Quantum free energy of a double well with a promoting mode at T = 1/2

With ħ and Boltzmann's constant 1, H = (p_x² + p_y²)/2 + V on the whole plane, and V = −3x² + (1/2)y² + (x² − y)² + (1/4)x⁴. Bound F = −T ln Z, where Z = tr e^(−H/T).

Bounds are rounded outwards (lower ones down, upper ones up), and the gaps between them come from the printed numbers, unless stated otherwise.

Expanded, V = (5/4)x⁴ − 2x²y − 3x² + (3/2)y².

Take a Gaussian state centred at (−7/5, 7/5) with covariances [3/20, −1/8; −1/8, 1/2] in position and [47/22, 5/11; 5/11, 19/22] in momentum. By Wick, ⟨x⁴⟩ = 56731/10000, ⟨x²y⟩ = 413/125, ⟨x²⟩ = 211/100 and ⟨y²⟩ = 123/50, so ⟨H⟩ = 3/2 + 56731/8000 − 826/125 − 633/100 + 369/100 = −5253/8000. The covariances' product has eigenvalues (n + ½)² = (281 − 7√74)/880, (281 + 7√74)/880, and those Bose occupations give the entropy S = Σ[(n + 1)ln(n + 1) − n ln n] ≈ 0.3945. Any state has ⟨H⟩ − TS ≥ F (Gibbs–Bogoliubov), so F ≤ −0.8538.

Oscillator states |n,m⟩ of frequencies 22/5 and 9/5 about (7/5, 7/5) have ⟨H⟩ ≈ 0.09685n² + 4.320n + 1.733m − 0.5995, whose lowest values are −0.600, 1.134, 2.867, 3.817, 4.600, 5.550. By Peierls's inequality their Boltzmann factors sum to at most Z, so all those with n, m ≤ 17 together give F ≤ −0.6154.

From below, V = (1/9)x² + (1/2)y² − (16/9)y − 208/81 + P with P = (x² − y − 8/9)² + (1/4)(x² − 8/3)² ≥ 0. Dropping P lowers every level, and leaves a harmonic well with floor −112/27 at (0, 16/9) and ω² = 2/9, 1. The floor plus Σ T ln(2 sinh(ω/2T)), about −4.14815 − 0.01106 + 0.42729, gives F ≥ −3.7320.

Golden–Thompson, tr e^(A+B) ≤ tr e^A e^B, puts F above its classical value: Z ≤ (T/2π) ∫e^(−V/T). The first factor is 0.07958, and interval arithmetic puts the integral at most 2422.3, so F ≥ −2.6308.

Jensen's inequality for paths about their centroid (Feynman–Hibbs) smears V with variance 1/(12T) = 1/6 into (5/4)x⁴ − 2x²y − (7/4)x² + (3/2)y² − (1/3)y − 7/48. The same formula then bounds Z from below, with an integral of at least 54.60, so F ≤ −0.7345.

Another split, picked for its gap in a larger basis, is V = (5/3)x² + (1/2)y² − (8/3)y − 52/9 + P with P = (x² − y − 4/3)² + (1/4)(x² − 4)². Now keep P, and let Π project on the harmonic well's states of few quanta. The levels of ΠHΠ bound F from above. Replacing P by the smaller PΠ(ΠPΠ)⁻¹ΠP (Bazley–Fox) bounds it from below, and changes only finitely many harmonic levels, so the rest sum exactly. Gaps are relative to the estimated mean energy above V's minimum, Δ ≈ 3.14.
quanta | states | F ≥ | F ≤ | gap/Δ | time
1 | 3 | −6.238 | 5.747 | 382% | <0.01 s
2 | 6 | −5.327 | 2.817 | 259% | <0.01 s
4 | 15 | −3.508 | −0.504 | 96% | <0.01 s
6 | 28 | −1.896 | −1.019 | 28% | 0.01 s
8 | 45 | −1.335 | −1.199 | 4.3% | 0.01 s
12 | 91 | −1.274 | −1.258 | 0.51% | 0.04 s
16 | 153 | −1.2679 | −1.2656 | 0.073% | 0.09 s
22 | 276 | −1.267202 | −1.267106 | 0.0031% | 0.3 s
30 | 496 | −1.2671770 | −1.2671747 | 7.3×10⁻⁵% | 0.9 s
With 91 states the first levels lie in [−0.89, −0.87], [−0.84, −0.82], [0.11, 0.14], [0.29, 0.33], [1.10, 1.14], [1.45, 1.52]. With the first split, 45 states would leave an unrounded gap of 57% of Δ. That split's harmonic bound beats the first row's lower bound.

These are the bounds on F over a range of temperatures, with each simple method's parameters chosen anew.
T | harmonic: F ≥ | classical: F ≥ | 496 states | Gaussian: F ≤ | Peierls: F ≤ | Hibbs: F ≤
1 | −4.794 | −2.831 | [−1.987, −1.986] | −1.188 | −0.806 | −1.848
1/2 | −3.732 | −2.631 | [−1.268, −1.267] | −0.853 | −0.615 | −0.734
1/4 | −3.418 | −2.894 | [−1.035, −1.034] | −0.803 | −0.599 | 0.253
1/8 | −3.332 | −3.202 | [−0.946, −0.945] | −0.801 | −0.600 | 1.014